Density-matrix bounds for H₃NOH⁺ as the orbital space grows

The model geometry is Cs, with these bond lengths in Å: N–O 1.38; N–H1, N–H2 1.03; N–H3 1.03; O–H4 0.97. Angles: H3–N–O 105°, H1–N–O 113°, H4–O–N 109°. Dihedrals: H1–N–O–H4 63°, H3–N–O–H4 180°. H(M) is the Coulomb Hamiltonian of 10 electrons in the 5 highest filled orbitals of restricted Hartree–Fock/cc-pVDZ and the first M − 5 of their MP2 natural virtual orbitals, with 4 inner orbitals (4 a′) kept full. This finite model is defined by its integrals in double precision, and its lower bounds say nothing about the continuum.

Orbitals (Cs labels; main atomic weights; outer means beyond the valence shells):
1 (a′): σ(N–H, O–H); N 2p 48%, O 2p 27%
2 (a″): σ(N–H1, N–H2); N 2p 62%, H1/H2 1s 26%
3 (a′): σ(N–O, N–H3); N 2p 46%, O 2p 33%
4 (a′): σ(O–H4); O 2p 65%, N 2p 12%
5 (a″): O 2p
6 (a′): σ*(N–O); O 2p 43%, N 2p 38%
7 (a′): σ*(N–H3, O–H4); H4 1s 25%, N 2p 11%, O 2p 11%, non-valence 33%
8 (a″): partly outer
9 (a′): σ*(N–H3); H3 1s 30%, N 2p 19%, H1/H2 1s 15%, non-valence 22%
10 (a″), 11 (a′): outer

E(M) is its lowest singlet eigenvalue, in millihartree (mEh) from the Hartree–Fock determinant Φ, at −131.3298 hartree. How tight are the lower bounds at M = 6, 8, 9, 10 and 11, and does a bound for one space hold in the next?

Energy bounds are rounded outwards (lower ones down, upper ones up), and the tabulated MP2, CCSD and CCSD(T) energies towards E. The gaps and percentages that follow come from the printed numbers, and are rounded up where marked ≤.

⟨H⟩ is linear in the one- and two-electron density matrices (the moments), so its minimum under conditions that every state obeys is a lower bound, here certified in interval arithmetic. The minimizing moments are called the optimum. With annihilators a, occupations n = a†a and their total N, ⟨B†B⟩ ≥ 0 for any linear combination B of monomials aa (D), a†a† (Q) or a†a (G). For aaa (T1) or a†aa (T2), the three-electron terms cancel in ⟨B†B + BB†⟩ ≥ 0. The moments are spin-invariant, and obey the sum rules ⟨X(N − 10)⟩ = ⟨XS_z⟩ = 0 for X = 1 or a†a.

The MP2 occupations of orbitals 6 to 11 are 0.026, 0.016, 0.016, 0.014, 0.012, 0.0077. Full CI gives the trial states Ψ, which are numerically exact.
M | determinants | totally symmetric singlet functions | distinct moments | E ≤
6 | C(6,5)² = 36 | 13 | 204 | −21.5102
8 | C(8,5)² = 3,136 | 606 | 583 | −62.2645
9 | C(9,5)² = 15,876 | 2,688 | 918 | −87.57
10 | C(10,5)² = 63,504 | 9,772 | 1,358 | −117.47
11 | C(11,5)² = 213,444 | 30,632 | 1,969 | −132.06

Lower bounds, each with its gap over the correlation energy −E(M) and its seconds (– was not run):
M | DQ | DQG | DQG+T1 | DQG+T1+T2
6 | −21.5103 (≤ 0.00047%, 0.03) | −21.5103 (≤ 0.00047%, 0.06) | −21.5103 (≤ 0.00047%, 0.1) | −21.5103 (≤ 0.00047%, 0.5)
8 | −315 (406%, 0.2) | −68.07 (9.3%, 0.4) | −65.74 (5.6%, 1.0) | −62.3949 (0.21%, 6.9)
9 | −550 (528%, 0.4) | −98.27 (12%, 0.7) | −91.90 (4.9%, 1.7) | –
10 | −1422 (1111%, 2.5) | −129.47 (10%, 2.9) | −121.54 (3.5%, 4.6) | –
11 | −1701 (1188%, 4.4) | −150.56 (14%, 6.0) | −139.50 (5.6%, 12) | –
At M = 6 there are only two holes, for which Q is exact.

At M = 8 (moments are uncertified), the DQG optimum violates T1, for example on orbitals 2 [σ(N–H1, N–H2)], 5 [O 2p] and 8 [partly outer]. Take B₁ = a₅↑a₂↓a₂↑ and B₂ = a₈↓a₈↑a₅↑ (braces are anticommutators).
rounded mean of | Ψ | DQG
{B₁†, B₁} = n₂↑n₂↓n₅↑ + (1−n₂↑)(1−n₂↓)(1−n₅↑) = 1 − n₂↑ − n₂↓ − n₅↑ + n₂↑n₂↓ + n₂↑n₅↑ + n₂↓n₅↑ | 0.9925 | 0.9930
{B₂†, B₂} = n₅↑n₈↑n₈↓ + (1−n₅↑)(1−n₈↑)(1−n₈↓) | 0.0014 | 0.0011
{B₁†, B₂} = [n₅↑ + (1−n₅↑)]a†₂↑a†₂↓a₈↓a₈↑ = a†₂↑a†₂↓a₈↓a₈↑ | −0.0283 | −0.0384
In the last column the cross term's size exceeds the Cauchy–Schwarz limit √(0.9930×0.0011) = 0.0330. For B = B₁ + 20B₂, ⟨B†B + BB†⟩ = 0.9930 + 400×0.0011 − 40×0.0384 = −0.1030, against 0.4205 in Ψ. Alone, this 2×2 block gives E ≥ −68.03, closing 0.7% of the gap.

At M = 8, the DQG optimum violates T2, for example on orbitals 2 [σ(N–H1, N–H2)], 5 [O 2p] and 8 [partly outer]. Take B₁ = a†₅↓a₈↑a₂↑ and B₂ = a†₂↓a₈↑a₅↑.
rounded mean of | Ψ | DQG
{B₁†, B₁} = n₂↑(1−n₅↓)n₈↑ + (1−n₂↑)n₅↓(1−n₈↑) = n₅↓ − n₂↑n₅↓ + n₂↑n₈↑ − n₅↓n₈↑ | 0.00154 | 0.00159
{B₂†, B₂} = (1−n₂↓)n₅↑n₈↑ + n₂↓(1−n₅↑)(1−n₈↑) | 0.00131 | 0.00114
{B₁†, B₂} = −[n₈↑ + (1−n₈↑)]a†₂↑a†₂↓a₅↓a₅↑ = −a†₂↑a†₂↓a₅↓a₅↑ | −0.00120 | −0.00172
In the last column the cross term's size exceeds the Cauchy–Schwarz limit √(0.00159×0.00114) = 0.00135. For B = B₁ + B₂, ⟨B†B + BB†⟩ = 0.00159 + 0.00114 − 2×0.00172 = −0.00071, against 0.00045 in Ψ. Alone, this 2×2 block gives E ≥ −68.04, closing 0.5% of the gap.

At M = 9, the DQG optimum violates T2, for example on orbitals 1 [σ(N–H, O–H)], 2 [σ(N–H1, N–H2)], 4 [σ(O–H4)] and 8 [partly outer]. Take B₁ = a†₁↑a₈↑a₂↑ and B₂ = a†₄↑a₈↑a₂↑.
rounded mean of | Ψ | DQG
{B₁†, B₁} = (1−n₁↑)n₂↑n₈↑ + n₁↑(1−n₂↑)(1−n₈↑) = n₁↑ − n₁↑n₂↑ − n₁↑n₈↑ + n₂↑n₈↑ | 0.0010 | 0.0012
{B₂†, B₂} = n₂↑(1−n₄↑)n₈↑ + (1−n₂↑)n₄↑(1−n₈↑) | 0.0014 | 0.0002
{B₁†, B₂} = −[n₂↑n₈↑ − (1−n₂↑)(1−n₈↑)]a†₄↑a₁↑ = (1 − n₂↑ − n₈↑)a†₄↑a₁↑ | 0.0000 | −0.0017
In the last column the cross term's size exceeds the Cauchy–Schwarz limit √(0.0012×0.0002) = 0.0005. For B = B₁ + B₂, ⟨B†B + BB†⟩ = 0.0012 + 0.0002 − 2×0.0017 = −0.0020, against 0.0024 in Ψ. Alone, this 2×2 block gains next to nothing.

At M = 10, the DQG optimum violates T1, for example on orbitals 3 [σ(N–O, N–H3)], 6 [σ*(N–O)], 7 [σ*(N–H3, O–H4)] and 9 [σ*(N–H3)]. Take B₁ = a₇↑a₆↑a₃↑ and B₂ = a₉↑a₆↑a₃↑.
rounded mean of | Ψ | DQG
{B₁†, B₁} = n₃↑n₆↑n₇↑ + (1−n₃↑)(1−n₆↑)(1−n₇↑) = 1 − n₃↑ − n₆↑ − n₇↑ + n₃↑n₆↑ + n₃↑n₇↑ + n₆↑n₇↑ | 0.0017 | 0.0007
{B₂†, B₂} = n₃↑n₆↑n₉↑ + (1−n₃↑)(1−n₆↑)(1−n₉↑) | 0.0010 | 0.0004
{B₁†, B₂} = [n₃↑n₆↑ − (1−n₃↑)(1−n₆↑)]a†₇↑a₉↑ = −(1 − n₃↑ − n₆↑)a†₇↑a₉↑ | −0.0008 | −0.0014
In the last column the cross term's size exceeds the Cauchy–Schwarz limit √(0.0007×0.0004) = 0.0005. For B = B₁ + B₂, ⟨B†B + BB†⟩ = 0.0007 + 0.0004 − 2×0.0014 = −0.0017, against 0.0011 in Ψ. Alone, this 2×2 block gives E ≥ −129.43, closing 0.3% of the gap.

The best bounds enclose the fall in E at each step. The last two columns name the first trial state that lies below the smaller space's lower bound.
step | at least | at most | undercuts DQG | undercuts DQ
6 → 8 | −21.5103 − (−62.2645) = 40.7542 | −21.5102 − (−62.3949) = 40.8847 | M = 8 | M = 8
8 → 9 | −62.3949 − (−87.57) = 25.1751 | −62.2645 − (−91.90) = 29.6355 | M = 9 | none here
9 → 10 | −91.90 − (−117.47) = 25.57 | −87.57 − (−121.54) = 33.97 | M = 10 | none here
10 → 11 | −121.54 − (−132.06) = 10.52 | −117.47 − (−139.50) = 22.03 | M = 11 | none here
So a bound does not carry over: the best one for M = 6, 8, 9 or 10 is provably false in the next space.

Floating-point approximations, and the side of E(M) on which the bounds put them:
M | MP2 | CCSD | CCSD(T)
6 | −14.6 above | −21.5103 undecided | −21.5103 undecided
8 | −53.8 above | −61.74 above | −62.194 above
9 | −74.7 above | −86.97 above | −87.39 above
10 | −103.5 above | −116.77 above | −117.12 above
11 | −118.7 above | −130.97 above | −131.66 above
With all 39 virtual orbitals, MP2 gives −240.0.